Sums of squares for the gap of a qutrit chain with a matrix-product ground state

On an infinite chain with the states |0⟩, |1⟩, |2⟩, Ω has amplitudes ⋯A(s₁)A(s₂)⋯, where
A(0) = [[2,1], [0,−1]]
A(1) = [[0,1], [1,1]]
A(2) = [[1,−2], [−1,0]]
In H = Σhᵢ, each h projects 2 adjacent sites on the kernel of their density matrix in Ω. Bound the bulk gap Δ.

All bounds are rounded outwards (lower ones down, upper ones up). The percentage width comes from the printed bounds, as does the factor after “at least”, which is rounded down.

The entries of A(s₁)A(s₂) give the 2-site states that occur in Ω:
(1,1): 4|00⟩ + |01⟩ + |02⟩ + |11⟩ − |12⟩ + 2|20⟩ − 2|21⟩ + 3|22⟩
(1,2): |00⟩ + 3|01⟩ − 4|02⟩ − |10⟩ + |11⟩ + 3|20⟩ − |21⟩ − 2|22⟩
(2,1): −|01⟩ + |02⟩ + 2|10⟩ + |11⟩ − 2|20⟩ − |22⟩
(2,2): |00⟩ − |01⟩ + 2|11⟩ − 2|12⟩ − |20⟩ − |21⟩ + 2|22⟩
They span 4 of 9 dimensions. Products of length 2 span all 2×2 matrices and 3 sites have exactly 4 zero-energy states. So on any longer stretch those differ only by their end indices, and Ω is the infinite chain's only one. The range of h is the orthogonal complement, spanned by these vectors:
|01⟩ − |02⟩ + |10⟩ − |11⟩ − |20⟩ + |22⟩
|01⟩ + |10⟩ − |11⟩ − 2|12⟩ + |21⟩
2|01⟩ + |02⟩ − |10⟩ + |11⟩ − |20⟩ + |21⟩
2|00⟩ − |01⟩ − |02⟩ + 3|21⟩
|00⟩ + |01⟩ + |02⟩ − 2|10⟩ − 2|11⟩ − 2|12⟩ − 2|20⟩ − 2|21⟩ − 2|22⟩

The transfer map E(X) = ΣA(s)XA(s)ᵀ is [[5,0,0,6], [−1,−2,3,0], [−1,3,−2,0], [2,1,1,2]] on X₁₁,X₁₂,X₂₁,X₂₂. From (x + 5)(x + 1)(x − 2)(x − 7) = 0 its top eigenvalue is λ = 7, with left eigenvector L = [[5,1], [1,6]] and right R = [[6,−1], [−1,2]]. The next in modulus is −5, so the correlation length is 2.97.

One site has density matrix [[122,3,43], [3,48,−51], [43,−51,110]]/280. A single mode Σₓe^(ikx)(Oₓ − ⟨O⟩)Ω is orthogonal to Ω, so Δ is at most its energy f/S, where f and S are the Fourier sums over all x of ⟨O₀†HOₓ⟩ and of the connected Cₓ = ⟨O₀†Oₓ⟩. Cₓ and S come from unrounded values:
O | ⟨O⟩ | C₀, C₁, C₂ | f | k | S | Δ ≤
|0⟩⟨0| | 61/140 | 0.246, 0.0438, −0.00617 | 0.290 + 0.0395 cos k | 0 | 0.323 | 1.03
|0⟩⟨1| | 3/280 | 0.171, −0.0399, 0.0411 | 0.1448 + 0.008515 cos k | π | 0.5332 | 0.256
|0⟩⟨2| | 43/280 | 0.369, −0.0761, 0.0926 | 0.2839 + 0.05012 cos k | π | 1.125 | 0.208
|1⟩⟨0| | 3/280 | 0.436, −0.0399, 0.0411 | 0.489 + 0.0307 cos k | π | 0.798 | 0.575
|1⟩⟨1| | 6/35 | 174/1225, 29/1225, 58/8575 | 0.1680 + 0.003112 cos k | 0 | 0.2083 | 0.822
|1⟩⟨2| | −51/280 | 0.360, 0.00662, −0.000304 | 0.474 − 0.0867 cos k | 0 | 0.372 | 1.05
|2⟩⟨0| | 43/280 | 0.412, −0.0761, 0.0926 | 0.322 + 0.0154 cos k | π | 1.17 | 0.263
|2⟩⟨1| | −51/280 | 0.138, 0.00662, −0.000304 | 0.1658 − 0.01864 cos k | 0 | 0.1510 | 0.975
|2⟩⟨2| | 11/28 | 187/784, 43/784, 29/5488 | 0.249 + 0.0395 cos k | 0 | 0.367 | 0.787
Optimizing a plane wave of one tensor B that replaces the A's on 1, 2, 3, 4, 5 sites (8, 24, 72, 216, 648 parameters, 3 s) gives Δ ≤ 0.0287, 0.0278, 0.0277, 0.0276, 0.0276 at k = π.

Lower bounds. Let εₘ be the least nonzero level of m consecutive terms with open ends. Terms more than 1 apart commute, so their products are ≥ 0, and ‖h‖ ≤ 1. Squaring the block and adding its translates, as Knabe did, then gives Δ ≥ (mεₘ − 1)/(m − 1), which no length below makes positive. More flexibly, a semidefinite program makes Σᵢⱼhᵢhⱼ/(m − |i − j|) − γΣhᵢ/m + Y⊗1 − 1⊗Y ≥ 0 on the block, where Y acts on the excited states of m − 1 terms, within each class of strings that they connect. Over all translates Y cancels and only distant products are missing, so H² ≥ γH and Δ ≥ γ.
m | largest matrix | εₘ ≥ | unknowns in Y | γ | seconds
2 | 27 | 0.1315 | 15 | fails (≈ −0.28) | 0.01
3 | 81 | 0.1150 | 276 | 0.0185 | 0.1
4 | 243 | 0.0953 | 3003 | 0.0248 | 9

What mattered at m = 3. Each version of that inequality is limited by a worst block state (uncertified), whose products at distance 0, 1, … add up to about the best γ, in units of its energy. With Y = 0 it has 30, 52, 18% of its energy on successive terms, whereas Y forces equal shares.
version | products by distance | γ
Y = 0 | 1.000, −1.334, 0.042 | none
no products beyond distance 1 | 1.000, −1.095 | none
full | 1.0000, −1.0022, 0.0208 | 0.0185

So 0.0248 ≤ Δ ≤ 0.0276, a width of 10% of the upper bound. The level ε₄ exceeds Δ by a factor of at least 3.4. A ring of 9 sites has gap 0.0566 (uncertified), but these bounds are for the infinite chain.